Raising a lower bound with batches of operators: 7 electrons in 7 orbitals of the radical [CH3][Al][CH3]

The radical C₂H₆Al (SMILES [CH3][Al][CH3], with its heavy atoms numbered from the left). Bond lengths in Å: C1–Al, Al–C3 2.02; C1–H4 1.10. We keep 7 electrons in 7 localized ROHF/6-31G orbitals of the doublet, and freeze the other 24. Filled in the mean field: 1 = σ(C1–H4), 2 = σ(C1–Al), 3 = σ(Al–C3). Half filled: 4 = sp(Al). Empty: 5 = σ*(C1–Al), 6 = σ*(Al–C3), 7 = σ*(C1–H4).

Let a_p and b_p remove an up and a down electron from orbital p, and E_pq = a_p†a_q + b_p†b_q. Then H = Σ h_pq E_pq + ½ Σ (pq|rs) (E_pq E_rs − δ_qr E_ps) is defined by these rounded integrals, with h_pq = h_qp and (pq|rs) = (qp|rs) = (rs|pq). Any others are set to zero. That can drop small repulsion integrals. With that and the rounding, this H is only a model of the active space. Energies are in millihartree.
h11 = −2578, h22 = −2509, h33 = −2079, h44 = −1652, h55 = −1768, h66 = −1509, h77 = −1729, h12 = −156, h13 = 6, h14 = 8, h15 = −62, h16 = 20, h17 = −189, h23 = −37, h24 = 111, h25 = −151, h26 = −5, h27 = −41, h34 = 6, h35 = 72, h36 = −54, h45 = 136, h46 = −14, h47 = 14, h56 = 115, h57 = −36, h67 = −8
(11|11) = 662, (11|22) = 391, (11|33) = 165, (11|44) = 188, (11|55) = 321, (11|66) = 187, (11|77) = 623, (22|22) = 540, (22|33) = 224, (22|44) = 265, (22|55) = 418, (22|66) = 256, (22|77) = 398, (33|33) = 540, (33|44) = 265, (33|55) = 256, (33|66) = 418, (33|77) = 162, (44|44) = 346, (44|55) = 270, (44|66) = 270, (44|77) = 188, (55|55) = 366, (55|66) = 267, (55|77) = 328, (66|66) = 366, (66|77) = 185, (77|77) = 635
(12|12) = 22, (17|17) = 155, (24|24) = 26, (25|25) = 87, (27|27) = 21, (34|34) = 26, (36|36) = 87, (45|45) = 31, (46|46) = 31, (56|56) = 23
(11|12) = 21, (11|14) = 19, (11|24) = −52, (11|25) = 91, (11|27) = 22, (11|35) = −25, (11|36) = 18, (11|45) = −49, (11|46) = −15, (11|47) = −15, (11|56) = −19, (22|12) = 23, (22|15) = 20, (22|17) = 87, (22|24) = −52, (22|25) = 71, (22|26) = −19, (22|35) = −32, (22|36) = 33, (22|45) = −61, (22|46) = −25, (22|56) = −17, (33|25) = −33, (33|26) = 32, (33|34) = −52, (33|35) = 19, (33|36) = −71, (33|45) = 25, (33|46) = 61, (33|56) = −17, (44|17) = 21, (44|24) = 27, (44|25) = −21, (44|34) = 27, (44|36) = 21, (44|56) = 20, (55|12) = 15, (55|17) = 66, (55|24) = −28, (55|25) = 40, (55|35) = −18, (55|36) = 30, (55|45) = −31, (66|17) = 16, (66|25) = −30, (66|26) = 18, (66|34) = −28, (66|36) = −40, (66|46) = 31, (77|14) = 20, (77|17) = −15, (77|24) = −54, (77|25) = 100, (77|35) = −25, (77|36) = 18, (77|45) = −52, (77|46) = −15, (77|56) = −18
(12|27) = 18, (17|24) = −16, (17|25) = 41, (17|45) = −18, (24|25) = −34, (25|45) = −22, (27|57) = 15, (34|36) = 34, (36|46) = −22, (45|46) = 16

E₀ is the lowest energy of this finite-basis H for 7 electrons with total spin 1/2. ⟨H⟩ is linear in the moments γ_pq = ⟨E_pq⟩ and Γ(pq|rs) = ⟨E_pq E_rs⟩ − δ_qr γ_ps, the spin-free one- and two-electron reduced density matrices (RDMs). As H is real, we can take the state to be real, with γ_pq = γ_qp and Γ(pq|rs) = Γ(rs|pq) = Γ(qp|sr). Minimizing ⟨H⟩ over all values of the moments that meet a chosen set of necessary conditions is a semidefinite program, and gives a lower bound (the variational 2-RDM method, or bootstrap).

Our operators are the excitations E_pq, the triplet excitations M_pq = √6 b_p†a_q, the singlet pairs S_pq = b_q a_p + b_p a_q, the triplet pairs T_pq = √6 a_q a_p, the hole pairs S† and T†, and c_p = √2 a_p and c†. The square roots only clear fractions. Averaging a state over all directions of its spin leaves γ and Γ unchanged, so we always do so, for trial states too. Then γ and Γ determine the averages of our operators' products.

The N-representability conditions that we impose are:
- Sum rules, two for the number of electrons and one for the total spin: Σ γ_pp = 7, Σ_r Γ(pq|rr) = 6γ_pq and Σ Γ(pq|qp) = −12.
- Box bounds: 0 ≤ γ_pp ≤ 2, 0 ≤ Γ(pp|qq) ≤ 4, and any other γ is within ±1 and Γ within ±2.
- ⟨A†A⟩ ≥ 0 for each single operator A above.
- The square O†O has ⟨O†O⟩ ≥ 0 for every real combination O of the operators in a chosen basis, so that their moment matrix ⟨A†B⟩ is positive semidefinite. It has a block for each type of operator, and the constant 1 counts as type E. Complete blocks give the P (S, T), Q (S†, T†) and G (E, M) conditions.

This H is small enough to diagonalize, so we do that first. To make a trial state, we take the main kets of the exact lowest state, and optimize and round their amplitudes. This trial state, which we don't normalize, gives an upper bound. In its kets, pq creates the singlet pair a_p†b_q† + a_q†b_p†, pp creates a_p†b_p†, and a lone p creates a_p†.
ψ = 200|11 22 33 4⟩ − 18|22 33 77 4⟩ − 15|11 22 66 4⟩ − 14|11 33 44 2⟩ − 14|11 33 55 4⟩ + 13|22 33 44 1⟩ − 12|11 26 33 4⟩ − 9|11 22 44 3⟩ + 8|11 22 44 6⟩ − 8|11 33 44 5⟩ + 7|11 22 35 4⟩ + 7|15 22 33 4⟩ − 6|11 25 33 4⟩ + 5|11 22 33 7⟩ − 5|11 22 66 3⟩ − 5|11 33 55 2⟩ − 4|17 25 33 4⟩ + 3|11 22 33 6⟩ − 3|16 22 33 4⟩ + 3|17 22 33 4⟩ − 3|17 33 44 2⟩ − 2|11 33 77 4⟩ + 2|17 22 33 5⟩ + |11 22 36 4⟩ + |11 24 33 7⟩ + |11 33 66 4⟩ − |12 33 55 4⟩ − |12 33 77 4⟩ + |22 66 77 4⟩ + |25 33 44 1⟩ + |26 33 77 4⟩ + |33 55 77 4⟩
Its energy is U ≈ −9830.504, and its correlation energy, counted from the determinant of its most occupied natural orbitals, is 34. The orbitals hold 1.97, 1.97, 1.98, 1.01, 0.02, 0.02 and 0.02 electrons, each rounded separately. By the gap we mean U minus the lower bound, and by a gain or loss a rise or fall of the lower bound. We also solve with complete blocks beforehand, and use that bound and E₀ to judge our progress and decide when to stop.

We start from 21 operators, and add 44 by a quick search that, after each solve, takes the candidate with the highest estimated gain per operator. That gives this basis:
Block E: all but E13, E14, E16, E21, E23, E27, E31, E32, E37, E41, E42, E43, E44, E47, E51, E53, E57, E61, E62, E67, E72, E73, E75 and E76
Block M: M11, M12, M17, M22, M25, M41, M52, M71, M77
Block S: S11, S17, S22, S25, S47, S66, S77
Block S†: S11†, S17†, S22†, S25†, S33†, S44†, S45†, S46†, S66†, S77†
Block T: T17, T47
Block T†: T17†
Block c: c1, c5, c6, c7
Block c†: all but c5†
The bound is then −9909.8.

For a large molecule, one solve for each operator is too slow, so here we add batches of up to 7. A candidate is an operator or small group that would give its block a negative eigenvalue at the minimizer, and its square is that of the lowest eigenvector. In each round we shortlist up to 80 candidates, by cheap estimates that use ψ. Choices are made before rounding, and ties or very near ties are broken arbitrarily. Gains, losses and computed bounds follow from the rounded gaps, so a very small gain or loss shows as zero. Moments, matrix entries, weights and other diagnostics are each rounded from unrounded values, so they can disagree in the last digits, or show as zero when small. Numbers are computed in floating point unless they are called proved. Proved bounds are rounded outwards, and the windows between them come from the printed numbers, as do percentages. By the minimizer we mean the optimal moments, taken near their analytic centre if they aren't unique.

If a square averages to −v at the minimizer, forcing it up to zero should raise the bound by about kv²/2, where k is its stiffness. A new operator often gains more than that, since it allows other squares too. One extra solve gives the stiffness of every square: 1/k = gᵀ(∇²Φ)⁻¹g, where g is the gradient of that average with respect to the independent moments, and Φ = −μ Σ log det is the interior-point solver's barrier, summed over the blocks and scalar inequalities, at the central path's point with μ = gap/200.

Candidates can overlap, if they push the minimizer the same way. With C_ij = g_iᵀ(∇²Φ)⁻¹g_j, the overlap of two is C_ij/√(C_ii C_jj), and a batch's joint estimate is the maximum of w·v − wᵀCw/2 over weights w ≥ 0. We fill batches in several ways: by violation per operator, by estimate per operator, by whatever adds most to the joint estimate per operator, and by estimate within each of the two most promising blocks, if that gives a full batch that is new. To offset the factors √6, we divide the violations in blocks M, T and T† by 3 before comparing them. We then solve again for each batch and keep the best. The gains of single candidates and pairs are shown only for comparison, and the pairs are mostly those with the lowest and highest overlaps.

The dual solution is a certificate: it writes ⟨H⟩ as the bound plus nonnegative terms, such as weighted squares. A term's slack is its value in ψ, so the slacks add up to the gap and show where the bound, or ψ, falls short. In a tight certificate, an operator's square can therefore have a large weight only if the operator nearly annihilates ψ. A certificate's split into squares isn't unique, so squares that we quote in different places can come from different splits.

Round 1. The gap is 79.3.
Terms with most slack, taking at most one from each block: the square of E22 + 0.89 E11 + 0.86 E77 − 3.19 + … with weight 108 has 15; the square of c1† + 0.92 c2† − 0.24 c6† + 0.12 c3† + … with weight 83 has 8.
The off-diagonal moments that lower the minimizer's energy most, relative to ψ, are Γ(22|35) = 0.60 (0.13 in ψ; coefficient −64 in ⟨H⟩, counting every term with this moment), γ15 = 0.26 (0.07 in ψ; coefficient −124 in ⟨H⟩), Γ(11|35) = 0.54 (0.13 in ψ; coefficient −50 in ⟨H⟩) and Γ(26|33) = −0.53 (−0.23 in ψ; coefficient 64 in ⟨H⟩).
The candidates in any of the batches:
add | lowest eigenvector of the enlarged matrix | eigenvalue −v | eigenvector's square in ψ | k | kv²/2 | gain
E14 | 0.7 E14 − 0.6 E17 − 0.3 E25 + 0.2 E11 + … | −0.66 | 0.014 | 1.0 | 0.2 | 2.6
E16 | 0.7 E16 + 0.4 E12 + 0.2 E66 + 0.2 E77 + … | −0.42 | 0.029 | 0.25 | <0.1 | 1.2
E31 | 0.7 E31 − 0.5 E35 + 0.4 E36 + 0.2 E34 + … | −0.37 | 0.031 | 0.20 | <0.1 | 0.0
M14 | 0.7 M14 + 0.6 M17 − 0.3 M11 + 0.2 M25 + … | −0.69 | 0.037 | 1.2 | 0.3 | 1.0
M21 | 0.7 M17 − 0.6 M21 − 0.3 M12 + 0.2 M22 + … | −0.29 | 0.073 | 12 | 0.5 | 1.4
M47 | 0.7 M11 + 0.7 M47 − 0.1 M41 − 0.07 M22 + … | −1.1 | 0.03 | 0.28 | 0.2 | 0.1
S16 | 0.7 S16 + 0.7 S66 + 0.2 S25 + 0.09 S77 + … | −0.42 | 0.036 | 0.066 | <0.1 | 2.6
S33 | S66 + 0.2 S33 + 0.1 S25 + 0.03 S17 + … | −0.10 | 0.037 | 130 | 0.7 | 0.9
S45 | 0.7 S77 + 0.7 S45 + 0.2 S17 + 0.08 S11 + … | −0.52 | 0.007 | 1.8 | 0.2 | 1.6
S12† | 0.7 S12† + 0.6 S22† − 0.3 S45† + 0.2 S17† + … | −0.14 | 0.074 | 4.5 | <0.1 | 1.1
S14† | 0.7 S14† − 0.7 S17† + 0.2 S11† − 0.1 S45† + … | −0.68 | 0.032 | 1.0 | 0.2 | 2.3
S24† | 0.7 S24† + 0.4 S44† − 0.4 S22† + 0.3 S11† + … | −0.21 | 0.016 | 7.2 | 0.2 | 2.0
S27† | 0.7 S11† + 0.7 S27† − 0.3 S22† + 0.1 S45† + … | −0.28 | 0.020 | 0.36 | <0.1 | 0.6
S34† | 0.7 S34† − 0.5 S33† + 0.4 S44† − 0.1 S25† + … | −0.25 | 0.020 | 5.3 | 0.2 | 4.4
S55† | 0.8 S22† + 0.5 S44† − 0.3 S45† + 0.2 S55† + … | −0.13 | 0.12 | 87 | 0.7 | 3.6
S56† | 0.8 S44† − 0.6 S25† − 0.2 S22† + 0.1 S56† + … | −0.036 | 0.036 | 83 | 0.1 | 0.6
T34†, T45† | T34† − 0.2 T45† | −0.12 | 0.11 | 160 | 1.2 | 2.1
c5† | 0.6 c2† + 0.6 c3† + 0.5 c1† + 0.1 c5† + … | −0.026 | 0.056 | 2600 | 0.9 | 2.4
Some pairs of them:
one | other | overlap | gain from both
M14 | M47 | 0.87 | 1.1
M47 | S14† | 0.81 | 2.3
S14† | T34†, T45† | 0.00 | 4.5
S56† | T34†, T45† | −0.12 | 2.8
The batches:
filled by | candidates | sum of estimates | joint estimate | gain
most violated | S14†; E14; S45; E16; S16; M47; E31 | 0.8 | 0.6 | 8.9
highest estimates | c5†; S55†; T34†, T45†; S33; M21; M14 | 4.3 | 3.8 | 11.8
best joint estimate | c5†; S55†; M21; S33; T34†, T45†; M14 | 4.3 | 3.8 | 11.8
block S† only | S55†; S14†; S34†; S24†; S56†; S12†; S27† | 1.4 | 1.4 | 13.9
We keep S12†, S14†, S24†, S27†, S34†, S55† and S56†. The new certificate has S55† in the square of S22† + 0.51 S44† − 0.39 S25† + 0.18 S55† + …, with weight 34, and its cross terms with S55† supply 24 of the coefficient 87 of Γ(25|25) in ⟨H⟩.

Round 2. The gap is 65.4.
The candidates in any of the batches:
add | eigenvector | −v | in ψ | k | kv²/2 | gain
E13 | 0.7 E13 − 0.6 E15 − 0.3 E17 − 0.08 E12 + … | −0.31 | 0.031 | 0.17 | <0.1 | 0.0
E14 | 0.7 E14 + 0.5 E25 + 0.2 E52 − 0.2 E33 + … | −0.41 | 0.058 | 0.54 | <0.1 | 2.0
E16 | 0.7 E16 + 0.5 E12 + 0.2 E11 + 0.2 E77 + … | −0.37 | 0.025 | 0.19 | <0.1 | 0.9
E31 | 0.7 E31 − 0.5 E35 + 0.3 E36 + 0.3 E34 + … | −0.35 | 0.021 | 0.17 | <0.1 | 0.0
E41 | 0.7 E25 + 0.4 E41 + 0.3 E46 − 0.3 E45 + … | −0.24 | 0.19 | 2.1 | 0.1 | 2.2
E42 | 0.6 E17 − 0.4 E46 + 0.4 E15 − 0.4 E42 + … | −0.18 | 0.11 | 53 | 0.9 | 5.6
E43 | 0.8 E45 − 0.3 E43 − 0.3 E36 − 0.2 E46 + … | −0.10 | 0.086 | 43 | 0.2 | 3.1
E51 | 0.5 E55 + 0.5 E24 − 0.4 E56 − 0.2 E51 + … | −0.11 | 0.13 | 14 | 0.1 | 2.5
E57, E75 | 0.7 E57 − 0.7 E75 − 0.1 E15 + 0.1 E74 + … | −0.51 | 0.043 | 0.67 | 0.1 | 3.8
M14 | 0.7 M25 − 0.7 M14 − 0.2 M77 − 0.1 M52 + … | −0.27 | 0.051 | 0.88 | <0.1 | 0.2
M51 | M11 − 0.2 M41 + 0.1 M51 + 0.1 M22 + … | −0.089 | 0.081 | 75 | 0.3 | 0.8
M72 | 0.7 M77 − 0.7 M22 + 0.2 M12 + 0.1 M72 + … | −0.069 | 0.10 | 58 | 0.1 | 0.1
S45 | 0.7 S77 + 0.7 S45 + 0.08 S11 + 0.04 S25 + … | −0.45 | 0.006 | 1.0 | 0.1 | 0.1
S55 | 0.7 S55 − 0.7 S77 − 0.2 S17 − 0.06 S11 + … | −0.84 | 0.002 | 0.21 | 0.1 | 0.2
S23† | 0.7 S23† − 0.6 S25† − 0.2 S34† − 0.2 S24† + … | −0.33 | 0.007 | 0.16 | <0.1 | 0.0
T36†, T56† | T36† + 0.1 T56† | −0.10 | 0.082 | 160 | 0.8 | 1.7
c3 | 0.9 c5 − 0.3 c6 − 0.2 c1 − 0.1 c3 + … | −0.030 | 0.063 | 780 | 0.4 | 1.3
c5† | 0.7 c1† + 0.6 c3† + 0.4 c2† + 0.2 c5† + … | −0.039 | 0.062 | 1500 | 1.1 | 3.3
Some pairs of them:
one | other | overlap | gain from both
E14 | M14 | 0.65 | 2.2
E31 | M14 | 0.00 | 0.2
E57, E75 | S55 | 0.83 | 4.8
S45 | S55 | −0.69 | 1.1
The batches:
filled by | candidates | sum of estimates | joint estimate | gain
most violated | S55; S45; E14; E16; E31; S23†; E13 | 0.2 | 0.7 | 6.6
highest estimates | c5†; E42; T36†, T56†; c3; M51; E43 | 3.7 | 2.4 | 12.7
best joint estimate | c5†; E42; M14; M72; S55; S45; M51 | 2.6 | 3.3 | 10.6
block E only | E42; E43; E51; E41; E14; E57, E75 | 1.4 | 1.3 | 21.5
We keep E14, E41, E42, E43, E51, E57 and E75.

Round 3. The gap is 43.9.
Off the diagonal, the energy is lowered most by Γ(22|35) = 0.45 (0.13 in ψ; coefficient −64 in ⟨H⟩), Γ(11|35) = 0.43 (0.13 in ψ; coefficient −50 in ⟨H⟩), Γ(17|17) = −0.25 (−0.17 in ψ; coefficient 155 in ⟨H⟩) and Γ(26|33) = −0.40 (−0.23 in ψ; coefficient 64 in ⟨H⟩).
The candidates in any of the batches:
add | eigenvector | −v | in ψ | k | kv²/2 | gain
E47 | 0.7 E47 − 0.4 E57 + 0.3 E15 + 0.3 E75 + … | −0.30 | 0.038 | 4.0 | 0.2 | 2.6
E67 | 0.7 E67 + 0.7 E75 − 0.1 E74 + 0.1 E25 + … | −0.90 | 0.039 | 0.58 | 0.2 | 0.1
E76 | 0.7 E76 + 0.7 E57 + 0.06 E52 − 0.05 E54 + … | −0.86 | 0.031 | 0.57 | 0.2 | 0.1
M21 | 0.6 M77 + 0.5 M21 − 0.4 M25 + 0.3 M11 + … | −0.054 | 0.028 | 400 | 0.6 | 1.4
M45 | 0.7 M77 + 0.7 M45 − 0.1 M17 − 0.1 M25 + … | −0.29 | 0.019 | 16 | 0.7 | 1.1
M51 | 0.9 M11 + 0.3 M25 + 0.1 M77 + 0.06 M51 + … | −0.018 | 0.016 | 680 | 0.1 | 0.4
M54 | 0.7 M77 + 0.4 M25 + 0.4 M17 + 0.1 M54 + … | −0.047 | 0.054 | 200 | 0.2 | 0.7
M55 | 0.7 M55 + 0.4 M22 + 0.4 M11 + 0.3 M17 + … | −0.050 | 0.017 | 130 | 0.2 | 0.8
M67, M75 | 0.7 M67 − 0.7 M75 + 0.05 M77 − 0.05 M17 + … | −2.5 | 0.06 | 0.066 | 0.2 | 1.0
M72 | 0.8 M77 − 0.4 M22 + 0.4 M17 + 0.1 M72 + … | −0.058 | 0.071 | 110 | 0.2 | 0.4
M74 | 0.9 M77 − 0.3 M22 + 0.2 M12 − 0.1 M74 + … | −0.043 | 0.041 | 260 | 0.2 | 0.9
S14 | 0.8 S47 − 0.6 S17 + 0.1 S14 + 0.1 S25 + … | −0.011 | 0.026 | 550 | <0.1 | 0.1
S27 | 0.7 S27 − 0.5 S66 − 0.4 S77 − 0.1 S25 + … | −0.20 | 0.020 | 3.0 | 0.1 | 0.4
S44 | 0.7 S44 − 0.6 S47 + 0.4 S66 − 0.4 S77 + … | −0.26 | 0.033 | 12 | 0.4 | 0.7
S45 | 0.7 S45 + 0.6 S77 + 0.3 S17 + 0.1 S47 + … | −0.27 | 0.007 | 15 | 0.5 | 1.1
S46 | 0.7 S77 − 0.7 S46 + 0.07 S11 + 0.04 S22 + … | −0.42 | 0.009 | 0.27 | <0.1 | 0.1
S55 | 0.8 S77 + 0.6 S55 + 0.1 S47 + 0.1 S22 + … | −0.053 | 0.019 | 220 | 0.3 | 0.6
S56 | 0.7 S77 + 0.7 S56 + 0.03 S11 + … | −1.6 | 0.01 | 0.16 | 0.2 | 0.1
T36†, T56† | T36† + 0.1 T56† | −0.066 | 0.046 | 310 | 0.7 | 1.2
c5† | 0.8 c3† + 0.6 c2† + 0.1 c4† + 0.08 c5† + … | −0.0087 | 0.025 | 8500 | 0.3 | 0.7
Some pairs of them:
one | other | overlap | gain from both
E76 | S56 | 0.97 | 0.1
M21 | S55 | 0.02 | 2.1
M55 | S55 | −0.25 | 1.4
M67, M75 | S56 | 0.98 | 1.0
The batches:
filled by | candidates | sum of estimates | joint estimate | gain
most violated | S56; E67; E76; S46; M67, M75; E47 | 1.0 | 0.4 | 3.6
highest estimates | M45; M21; S45; S44; T36†, T56†; c5† | 3.2 | 2.6 | 4.9
best joint estimate | M45; M21; S45; c5†; E67; T36†, T56† | 3.0 | 2.6 | 4.5
block M only | M45; M21; M74; M54; M72; M55; M51 | 2.2 | 1.6 | 4.4
block S only | S45; S44; S55; S56; S27; S14; S46 | 1.5 | 1.5 | 5.1
We keep S14, S27, S44, S45, S46, S55 and S56.

Round 4. The gap is 38.8.
Slack in each block or other part of the certificate, leaving out any that rounds to zero: single operators 4.2, E 21.2, M 1.7, S 2.3, S† 4.0, c† 5.4.
The candidates in any of the batches:
add | eigenvector | −v | in ψ | k | kv²/2 | gain
E13 | 0.7 E13 − 0.6 E15 − 0.2 E14 − 0.2 E17 + … | −0.25 | 0.017 | 0.10 | <0.1 | 0.0
E16 | 0.7 E16 + 0.5 E12 + 0.2 E77 + 0.2 E11 + … | −0.25 | 0.013 | 0.11 | <0.1 | 0.6
E23 | 0.7 E23 − 0.6 E25 − 0.2 E24 − 0.09 E26 + … | −0.23 | 0.019 | 0.10 | <0.1 | 0.0
E32 | 0.7 E32 + 0.6 E36 − 0.3 E34 + 0.2 E35 + … | −0.23 | 0.016 | 0.10 | <0.1 | 0.1
E47 | 0.7 E47 + 0.4 E34 − 0.3 E57 + 0.2 E22 + … | −0.20 | 0.023 | 3.5 | 0.1 | 1.0
M15 | 0.7 M15 + 0.5 M22 − 0.3 M11 + 0.3 M77 + … | −0.055 | 0.016 | 120 | 0.2 | 0.4
M21 | 0.6 M11 + 0.5 M77 + 0.5 M21 − 0.4 M25 + … | −0.040 | 0.023 | 430 | 0.3 | 0.9
M45 | 0.7 M77 + 0.7 M45 − 0.2 M17 − 0.1 M25 + … | −0.16 | 0.019 | 14 | 0.2 | 0.5
M51 | 0.9 M11 + 0.4 M25 + 0.2 M77 + 0.06 M51 + … | −0.017 | 0.016 | 580 | 0.1 | 0.3
M54 | 0.7 M17 + 0.4 M77 + 0.4 M25 + 0.09 M54 + … | −0.023 | 0.032 | 430 | 0.1 | 0.4
M55 | 0.7 M55 + 0.5 M11 + 0.3 M22 + 0.2 M17 + … | −0.055 | 0.017 | 190 | 0.3 | 0.8
M72 | 0.8 M77 − 0.6 M22 + 0.2 M11 + 0.06 M72 + … | −0.018 | 0.038 | 200 | <0.1 | 0.2
S33 | 0.8 S66 + 0.3 S44 + 0.3 S56 + 0.1 S33 + … | −0.038 | 0.028 | 230 | 0.2 | 0.4
S16† | 0.7 S16† + 0.7 S12† + 0.2 S22† − 0.1 S11† + … | −0.22 | 0.013 | 0.10 | <0.1 | 0.8
S23† | 0.7 S23† − 0.6 S25† − 0.2 S34† − 0.2 S24† + … | −0.25 | 0.005 | 0.10 | <0.1 | 0.0
T12†, T25† | 0.8 T12† − 0.6 T25† + 0.2 T17† | −0.064 | 0.015 | 170 | 0.3 | 0.4
T27† | 0.9 T17† + 0.5 T27† | −0.026 | 0.020 | 410 | 0.1 | 0.2
T36†, T56† | T36† + 0.1 T56† | −0.057 | 0.046 | 300 | 0.5 | 0.8
T47†, T57† | T17† − 0.08 T47† + 0.06 T57† | −0.0090 | 0.0061 | 1100 | <0.1 | 0.1
c5† | 0.8 c3† + 0.6 c2† + 0.1 c4† + 0.07 c5† + … | −0.0084 | 0.025 | 8600 | 0.3 | 0.6
Some pairs of them:
one | other | overlap | gain from both
E23 | S23† | 0.91 | 1.4
M21 | T27† | 0.73 | 0.9
M45 | T47†, T57† | −0.10 | 0.7
M54 | M72 | 0.02 | 0.6
The batches:
filled by | candidates | sum of estimates | joint estimate | gain
most violated | E13; E16; S23†; E32; E23; S16†; E47 | 0.1 | 0.1 | 6.0
highest estimates | M21; c5†; M55; T36†, T56†; M45; M15 | 1.8 | 1.4 | 4.2
best joint estimate | M21; c5†; M55; M45; S33; T36†, T56† | 1.8 | 1.5 | 3.9
block T† only | T36†, T56†; T12†, T25†; T27†; T47†, T57† | 0.9 | 1.1 | 2.3
block M only | M21; M55; M45; M15; M54; M51; M72 | 1.2 | 0.9 | 4.1
We keep E13, E16, E23, E32, E47, S16† and S23†. Since E23 puts an electron into the nearly full σ(C1–Al), it nearly annihilates ψ, and its square averages to only 0.029 there. The new certificate has E23 in the square of E35 + 0.73 E23 − 0.6 E22 + 0.41 + …, with weight 46, and its cross terms with E23 supply −13 of the coefficient −74 of γ23 in ⟨H⟩.

Round 5. The gap is 32.8.
Terms with most slack: the square of E11 + E17 + E77 − 2.24 + … with weight 84 has 5; the square of c2† + 0.87 c1† − 0.13 c6† + … with weight 65 has 2.3.
The candidates in any of the batches:
add | eigenvector | −v | in ψ | k | kv²/2 | gain
E21 | 0.6 E21 + 0.6 E26 − 0.2 E34 − 0.2 E25 + … | −0.072 | 0.014 | 0.14 | <0.1 | 1.5
E27 | 0.8 E27 − 0.4 E33 + 0.3 E55 + 0.2 E11 + … | −0.090 | 0.020 | 0.12 | <0.1 | 0.6
E31 | 0.7 E31 − 0.6 E35 + 0.2 E34 − 0.2 E32 + … | −0.14 | 0.019 | 0.12 | <0.1 | 2.3
E37 | 0.7 E37 + 0.5 E32 − 0.4 E34 − 0.08 E36 + … | −0.084 | 0.0086 | 0.084 | <0.1 | 0.0
M15 | 0.6 M15 − 0.4 M11 + 0.4 M22 − 0.3 M17 + … | −0.026 | 0.015 | 99 | <0.1 | 0.1
M21 | 0.7 M11 + 0.5 M21 + 0.5 M77 − 0.3 M25 + … | −0.040 | 0.022 | 480 | 0.4 | 1.1
M45 | 0.6 M25 + 0.5 M17 − 0.4 M45 + 0.3 M11 + … | −0.012 | 0.016 | 630 | <0.1 | 0.2
M51 | 0.7 M11 + 0.5 M25 + 0.3 M77 + 0.04 M51 + … | −0.011 | 0.011 | 770 | <0.1 | 0.3
M54 | 0.9 M25 + 0.3 M17 + 0.3 M11 + 0.06 M54 + … | −0.0091 | 0.017 | 1200 | <0.1 | 0.2
M55 | 0.7 M55 + 0.4 M22 − 0.4 M77 + 0.2 M12 + … | −0.042 | 0.021 | 340 | 0.3 | 1.0
M66 | 0.7 M66 + 0.6 M22 + 0.4 M12 − 0.3 M77 + … | −0.088 | 0.013 | 150 | 0.6 | 2.4
S12 | 0.6 S17 − 0.4 S25 − 0.3 S47 + 0.07 S12 + … | −0.0078 | 0.018 | 34 | <0.1 | 0.1
S15 | 0.7 S15 − 0.5 S55 − 0.3 S27 + 0.2 S17 + … | −0.040 | 0.016 | 370 | 0.3 | 0.6
S16 | 0.7 S16 − 0.4 S77 − 0.4 S17 + 0.2 S55 + … | −0.032 | 0.013 | 2.2 | <0.1 | 0.6
S23 | 0.7 S25 + 0.6 S77 + 0.3 S56 − 0.1 S23 + … | −0.015 | 0.019 | 190 | <0.1 | 0.1
S24 | 0.5 S55 + 0.5 S44 + 0.4 S66 − 0.2 S24 + … | −0.039 | 0.021 | 310 | 0.2 | 0.6
S33 | 0.9 S66 + 0.3 S44 + 0.2 S46 + 0.1 S33 + … | −0.033 | 0.019 | 230 | 0.1 | 0.4
S34 | 0.6 S66 + 0.5 S44 + 0.3 S55 − 0.2 S34 + … | −0.040 | 0.034 | 35 | <0.1 | 0.6
S13† | 0.7 S13† + 0.4 S33† + 0.4 S34† − 0.3 S24† + … | −0.072 | 0.0046 | 2.4 | <0.1 | 0.7
S15† | 0.7 S15† + 0.5 S11† + 0.2 S25† − 0.2 S27† + … | −0.028 | 0.014 | 310 | 0.1 | 0.3
S26† | 0.7 S12† + 0.6 S26† − 0.3 S22† + 0.1 S33† + … | −0.067 | 0.012 | 0.11 | <0.1 | 0.5
S37† | 0.7 S37† − 0.6 S34† − 0.2 S23† − 0.2 S44† + … | −0.059 | 0.013 | 0.083 | <0.1 | 0.1
T27† | 0.9 T17† + 0.5 T27† | −0.035 | 0.023 | 520 | 0.3 | 0.4
Some pairs of them:
one | other | overlap | gain from both
E21 | S26† | 0.99 | 2.1
M21 | T27† | 0.78 | 1.1
M66 | S33 | −0.17 | 3.3
S12 | S26† | 0.00 | 0.6
The batches:
filled by | candidates | sum of estimates | joint estimate | gain
most violated | E31; E27; E37; S13†; E21; S26†; S37† | 0.0 | <0.1 | 4.6
highest estimates | M66; M21; T27†; M55; S15; S24; S33 | 2.2 | 1.9 | 6.8
best joint estimate | M66; M21; S33; M55; S15; S24; S15† | 2.0 | 1.9 | 7.2
block M only | M66; M21; M55; M54; M45; M51; M15 | 1.3 | 1.3 | 6.6
block S only | S15; S24; S33; S34; S23; S16; S12 | 0.6 | 0.7 | 4.2
We keep M21, M55, M66, S15, S24, S33 and S15†. Since M21 puts an electron into the nearly full σ(C1–Al), it nearly annihilates ψ, and its square averages to only 0.082 there. The new certificate has M21 in the square of M77 + 0.69 M11 + 0.26 M21 − 0.18 M25 + …, with weight 50, and its cross terms with M21 supply 9.4 of the coefficient 40 of Γ(15|22) in ⟨H⟩.

Round 6. The gap is 25.64.
The candidates in any of the batches:
add | eigenvector | −v | in ψ | k | kv²/2 | gain
E21 | 0.7 E26 + 0.7 E21 + 0.1 E46 − 0.1 E34 + … | −0.10 | 0.011 | 0.076 | <0.01 | 0.62
E27 | 0.7 E27 − 0.4 E33 + 0.2 E55 + 0.2 E22 + … | −0.078 | 0.019 | 0.10 | <0.01 | 0.39
E31 | 0.7 E31 − 0.5 E35 + 0.2 E25 − 0.2 E32 + … | −0.13 | 0.018 | 0.11 | <0.01 | 1.19
E37 | 0.7 E37 + 0.5 E32 − 0.5 E34 − 0.09 E36 + … | −0.085 | 0.0080 | 0.065 | <0.01 | 0.03
M14 | 0.6 M17 + 0.4 M66 + 0.4 M55 − 0.3 M14 + … | −0.0053 | 0.011 | 1800 | 0.03 | 0.13
M15 | 0.6 M15 + 0.4 M77 + 0.3 M22 + 0.3 M55 + … | −0.013 | 0.0089 | 640 | 0.05 | 0.20
M45 | 0.5 M17 + 0.5 M55 − 0.5 M45 + 0.3 M22 + … | −0.020 | 0.010 | 630 | 0.13 | 0.60
M51 | 0.5 M55 − 0.5 M11 + 0.4 M22 − 0.05 M51 + … | −0.0089 | 0.012 | 1800 | 0.07 | 0.40
M53 | 0.9 M55 + 0.2 M22 + 0.2 M11 − 0.08 M53 + … | −0.028 | 0.027 | 58 | 0.02 | 0.47
M54 | 0.6 M17 + 0.4 M25 − 0.4 M22 + 0.03 M54 + … | −0.0026 | 0.012 | 2300 | 0.01 | 0.06
M57 | 0.6 M55 − 0.5 M57 + 0.4 M22 − 0.3 M25 + … | −0.036 | 0.025 | 17 | 0.01 | 0.07
S34 | 0.8 S66 + 0.4 S44 + 0.3 S45 − 0.2 S34 + … | −0.047 | 0.029 | 61 | 0.07 | 1.07
S13† | 0.7 S13† + 0.5 S33† − 0.3 S23† − 0.2 S24† + … | −0.072 | 0.0048 | 16 | 0.04 | 0.74
S26† | 0.7 S26† + 0.6 S12† + 0.2 S14† + 0.1 S16† + … | −0.11 | 0.012 | 0.080 | <0.01 | 0.94
S37† | 0.7 S37† − 0.6 S34† − 0.2 S17† − 0.2 S44† + … | −0.061 | 0.013 | 0.067 | <0.01 | 0.02
T36†, T56† | T36† + 0.08 T56† | −0.028 | 0.023 | 660 | 0.26 | 0.43
Some pairs of them:
one | other | overlap | gain from both
E21 | S26† | 0.99 | 1.59
E27 | E31 | 0.00 | 1.50
E37 | S37† | 0.52 | 0.12
M15 | M51 | −0.15 | 0.62
The batches:
filled by | candidates | sum of estimates | joint estimate | gain
most violated | E31; S26†; E21; E37; E27; S13†; S37† | 0.04 | 0.04 | 3.23
highest estimates | T36†, T56†; M45; M51; S34; M15; S13† | 0.62 | 0.61 | 3.45
best joint estimate | T36†, T56†; M45; S34; S13†; M51; M15 | 0.62 | 0.61 | 3.45
block M only | M45; M51; M15; M14; M53; M57; M54 | 0.32 | 0.25 | 1.91
We keep M15, M45, M51, S34, S13†, T36† and T56†.

Round 7. The gap is 22.19.
Slack by part: single operators 0.6, E 14.7, M 1.7, S 2.0, S† 2.6, T† 0.5, c† 0.1.
Terms with most slack: the square of E77 + 0.99 E11 + 0.84 E22 − 2.35 + … with weight 108 has 3.2; the square of S33† − 0.31 S25† − 0.26 S16† − 0.26 S34† + … with weight 49 has 1.2.
Off the diagonal, the energy is lowered most by Γ(22|35) = 0.29 (0.13 in ψ; coefficient −64 in ⟨H⟩), Γ(36|36) = −0.23 (−0.14 in ψ; coefficient 87 in ⟨H⟩) and Γ(11|35) = 0.27 (0.13 in ψ; coefficient −50 in ⟨H⟩).
The candidates in any of the batches:
add | eigenvector | −v | in ψ | k | kv²/2 | gain
E21 | 0.7 E26 + 0.7 E21 + 0.08 E36 − 0.08 E47 + … | −0.091 | 0.010 | 0.062 | <0.01 | 0.39
E31 | 0.7 E31 − 0.6 E35 + 0.2 E46 + 0.2 E25 + … | −0.085 | 0.016 | 0.079 | <0.01 | 0.31
E37 | 0.7 E37 − 0.5 E34 + 0.4 E32 + 0.08 E22 + … | −0.071 | 0.0076 | 0.057 | <0.01 | 0.04
E53 | 0.4 E26 + 0.4 E55 − 0.3 E33 − 0.1 E53 + … | −0.017 | 0.019 | 150 | 0.02 | 1.43
E62 | 0.5 E66 − 0.4 E35 + 0.4 E65 + 0.1 E62 + … | −0.018 | 0.015 | 120 | 0.02 | 1.34
M14 | 0.7 M66 + 0.4 M22 + 0.3 M12 − 0.3 M14 + … | −0.0078 | 0.015 | 1100 | 0.03 | 0.14
M33 | 0.7 M33 + 0.6 M15 + 0.2 M17 + 0.2 M55 + … | −0.18 | 0.010 | 0.016 | <0.01 | 2.16
M54 | 0.8 M25 − 0.4 M55 − 0.3 M22 + 0.04 M54 + … | −0.0041 | 0.013 | 1100 | 0.01 | 0.06
S12 | 0.7 S77 + 0.4 S55 + 0.3 S25 − 0.1 S12 + … | −0.019 | 0.019 | 50 | 0.01 | 0.61
S13 | 0.6 S15 − 0.3 S27 + 0.3 S56 − 0.07 S13 + … | −0.0075 | 0.016 | 100 | <0.01 | 0.05
S16 | 0.6 S16 + 0.5 S66 − 0.3 S17 + 0.2 S46 + … | −0.029 | 0.015 | 5.6 | <0.01 | 0.25
S23 | 0.7 S25 + 0.5 S56 − 0.3 S66 − 0.09 S23 + … | −0.014 | 0.014 | 800 | 0.08 | 0.21
S35 | 0.7 S45 − 0.5 S35 − 0.3 S46 − 0.3 S66 + … | −0.013 | 0.010 | 3.9 | <0.01 | 0.33
S37 | 0.8 S37 − 0.3 S55 − 0.3 S77 + 0.2 S66 + … | −0.025 | 0.023 | 0.038 | <0.01 | 0.05
S57 | 0.7 S57 + 0.6 S25 + 0.3 S55 + 0.1 S77 + … | −0.039 | 0.0045 | 0.11 | <0.01 | 0.02
S26† | 0.7 S26† + 0.6 S12† − 0.2 S22† + 0.1 S13† + … | −0.11 | 0.012 | 0.065 | <0.01 | 0.77
S35† | 0.7 S35† − 0.6 S13† + 0.3 S33† + 0.2 S12† + … | −0.090 | 0.014 | 0.086 | <0.01 | 0.74
S37† | 0.7 S37† − 0.5 S34† − 0.4 S13† − 0.2 S33† + … | −0.059 | 0.011 | 0.053 | <0.01 | 0.01
T13† | 0.9 T36† + 0.5 T13† + 0.06 T56† − 0.03 T17† | −0.018 | 0.014 | 100 | 0.02 | 0.07
T23† | 0.9 T36† − 0.3 T23† + 0.06 T56† | −0.0028 | 0.014 | 1400 | 0.01 | 0.04
T24† | T36† − 0.2 T24† + 0.07 T56† + … | −0.0016 | 0.016 | 2300 | <0.01 | 0.04
T25† | 0.8 T36† + 0.5 T25† + 0.3 T17† + 0.09 T56† | −0.0027 | 0.022 | 810 | <0.01 | 0.03
T26† | 0.9 T36† + 0.4 T26† + 0.05 T56† + … | −0.019 | 0.031 | 370 | 0.07 | 0.17
T34†, T46† | 0.9 T36† + 0.4 T34† + 0.09 T46† + 0.06 T56† + … | −0.042 | 0.014 | 1100 | 1.0 | 1.74
Some pairs of them:
one | other | overlap | gain from both
E21 | E62 | −0.81 | 2.26
E21 | S26† | 0.98 | 1.19
E31 | S35† | 1.00 | 1.12
M33 | T26† | 0.00 | 2.19
The batches:
filled by | candidates | sum of estimates | joint estimate | gain
most violated | S26†; E21; S35†; E31; E37; S37†; M33 | 0.00 | <0.01 | 4.04
highest estimates | T34†, T46†; S23; T26†; M14; E53; E62 | 1.22 | 1.3 | 5.27
best joint estimate | T34†, T46†; T26†; S23; M54; M14; S12 | 1.20 | 1.3 | 3.48
block T† only | T34†, T46†; T26†; T13†; T23†; T24†; T25† | 1.10 | 1.2 | 3.02
block S only | S23; S12; S13; S16; S35; S57; S37 | 0.09 | 0.09 | 1.48
We keep E53, E62, M14, S23, T26†, T34† and T46†.

Round 8. The gap is 16.92.
The candidates in any of the batches:
add | eigenvector | −v | in ψ | k | kv²/2 | gain
E21 | 0.7 E26 + 0.7 E21 + 0.05 E41 + 0.03 E11 + … | −0.18 | 0.010 | 27 | 0.44 | 0.84
E27 | 0.7 E27 − 0.4 E33 + 0.2 E22 − 0.2 E35 + … | −0.063 | 0.016 | 0.062 | <0.01 | 0.23
E31 | 0.7 E31 + 0.4 E36 + 0.4 E46 − 0.3 E45 + … | −0.034 | 0.012 | 22 | 0.01 | 0.15
E37 | 0.7 E37 − 0.5 E34 + 0.4 E32 − 0.09 E77 + … | −0.076 | 0.0058 | 0.044 | <0.01 | 0.02
E61 | 0.4 E77 + 0.4 E11 − 0.4 E66 − 0.07 E61 + … | −0.0080 | 0.0088 | 530 | 0.02 | 1.05
E72 | 0.6 E17 + 0.4 E15 + 0.3 E24 − 0.06 E72 + … | −0.0065 | 0.0081 | 36 | <0.01 | 0.33
E76 | 0.6 E76 + 0.5 E17 − 0.3 E11 − 0.3 E77 + … | −0.020 | 0.013 | 0.13 | <0.01 | 0.00
M16 | 0.7 M22 − 0.7 M16 + 0.06 M66 + 0.04 M55 + … | −0.36 | 0.019 | 1.5 | 0.10 | 0.63
M54 | 0.8 M25 − 0.3 M22 − 0.3 M55 + 0.05 M54 + … | −0.0073 | 0.010 | 2100 | 0.06 | 0.20
S26† | 0.7 S26† + 0.7 S12† + 0.05 S46† − 0.04 S66† + … | −0.19 | 0.010 | 3.3 | 0.06 | 0.90
S35† | 0.7 S33† + 0.6 S35† − 0.2 S14† − 0.2 S13† + … | −0.072 | 0.014 | 22 | 0.06 | 1.18
S37† | 0.7 S37† − 0.6 S34† − 0.4 S13† − 0.2 S23† + … | −0.065 | 0.011 | 0.041 | <0.01 | 0.00
T12, T25 | 0.8 T17 + 0.6 T25 + 0.05 T12 + 0.03 T47 | −0.016 | 0.0085 | 250 | 0.03 | 0.03
T12† | 0.7 T12† + 0.7 T26† + 0.07 T17† + 0.05 T46† + … | −0.17 | 0.023 | 27 | 0.39 | 0.43
T13† | 0.8 T36† + 0.5 T13† + 0.2 T34† + 0.04 T46† + … | −0.022 | 0.0015 | 94 | 0.02 | 0.07
T15† | 0.9 T36† + 0.4 T34† − 0.2 T15† + 0.2 T26† + … | −0.0044 | 0.0054 | 2800 | 0.03 | 0.12
T16† | 0.7 T36† − 0.6 T16† − 0.3 T26† + 0.2 T34† + … | −0.014 | 0.025 | 160 | 0.02 | 0.02
T23† | 0.9 T36† + 0.3 T34† − 0.3 T23† + 0.1 T26† + … | −0.0034 | 0.0024 | 3300 | 0.02 | 0.10
T25† | 0.7 T36† + 0.5 T25† + 0.4 T34† + 0.2 T17† + … | −0.0087 | 0.0062 | 1100 | 0.04 | 0.18
T45† | 0.9 T36† + 0.4 T34† + 0.2 T26† − 0.017 T45† + … | −0.00072 | 0.0024 | 14000 | <0.01 | 0.05
Some pairs of them:
one | other | overlap | gain from both
E21 | T12† | 0.93 | 0.85
E31 | T13† | 0.51 | 0.19
E61 | M16 | −0.63 | 1.55
E76 | T45† | 0.00 | 0.05
The batches:
filled by | candidates | sum of estimates | joint estimate | gain
most violated | S26†; E21; M16; E37; S35†; S37†; E27 | 0.66 | 0.55 | 2.92
highest estimates | E21; T12†; M16; S26†; M54; S35†; T25† | 1.15 | 0.67 | 2.75
best joint estimate | E21; M54; T25†; S35†; M16; T12, T25 | 0.73 | 0.75 | 2.52
block T† only | T12†; T25†; T15†; T13†; T23†; T16†; T45† | 0.52 | 0.50 | 1.03
block E only | E21; E61; E31; E72; E37; E27; E76 | 0.47 | 0.47 | 2.86
We keep E21, E27, E37, M16, S26†, S35† and S37†. The new certificate has E21 in the square of E77 + 0.97 E11 − 0.31 E22 + 0.27 E21 − 1.82 + …, with weight 73, and its cross terms with E21 supply −83 of the coefficient −312 of γ12 in ⟨H⟩.

With 56 operators added, the bound is −9844.50 and the gap is 14.00. We stop here to keep the program small.

To judge what completing one block would gain, we can add up kv²/2 over the negative eigenvectors that it would have at the last minimizer:
block | lowest eigenvalue | Σ kv²/2 | gain
E | −0.034 | <0.01 | 1.74
M | −0.084 | <0.01 | 7.17
S | −0.055 | <0.01 | 0.75
S† | −0.032 | <0.01 | 0.62
T | −0.038 | <0.01 | 1.84
T† | −0.032 | <0.01 | 0.81
Completing every block, which gives all of P, Q and G, would leave a gap of 5.33. Adding the T1 and T2 conditions as well, ⟨O†O + OO†⟩ ≥ 0 for every cubic O, would leave 1.601.

The sum-of-squares certificate for the conditions that we chose, rounded to rational numbers and verified in exact arithmetic, proves E₀ ≥ −9844.51. These are some of its main squares:
weight | operator | slack
398 | E17 + 0.12 E22 + 0.11 E25 − 0.27 + … | 0.8
332 | E77 + 0.97 E11 + 0.29 E22 − 2.46 + … | 0.9
188 | E25 + 0.15 E22 + 0.14 E15 − 0.23 + … | 0.7
181 | E36 − 0.46 E33 + 0.33 E34 + 0.77 + … | 1.0
120 | E22 + 0.82 E55 + 0.39 E12 − 2.11 + … | 0.7
68 | S77 + 0.12 S47 + 0.11 S25 + 0.1 S11 + … | 0.3
The sum E11 + E77 counts the electrons in σ(C1–H4) and σ*(C1–H4) together, and that number fluctuates much less than its parts: its variance is 0.0079 in ψ, against 0.035 for E77 alone.
To see why S77 and S11 go together, note that S77|22 33 77 4⟩ = S11|11 22 33 4⟩. These kets have amplitudes −18 and 200 in ψ, so they cancel in S77 + 0.09 S11. Its square averages to 0.0011 in ψ, against 0.032 for S77 alone.

With the trial state, we have proved −9844.51 ≤ E₀ ≤ −9830.50, a window of 14.01, or 41% of ψ's correlation energy. Our earlier diagonalization gave E₀ ≈ −9831.80, so the lower bound is off by 12.71 and the upper by 1.30.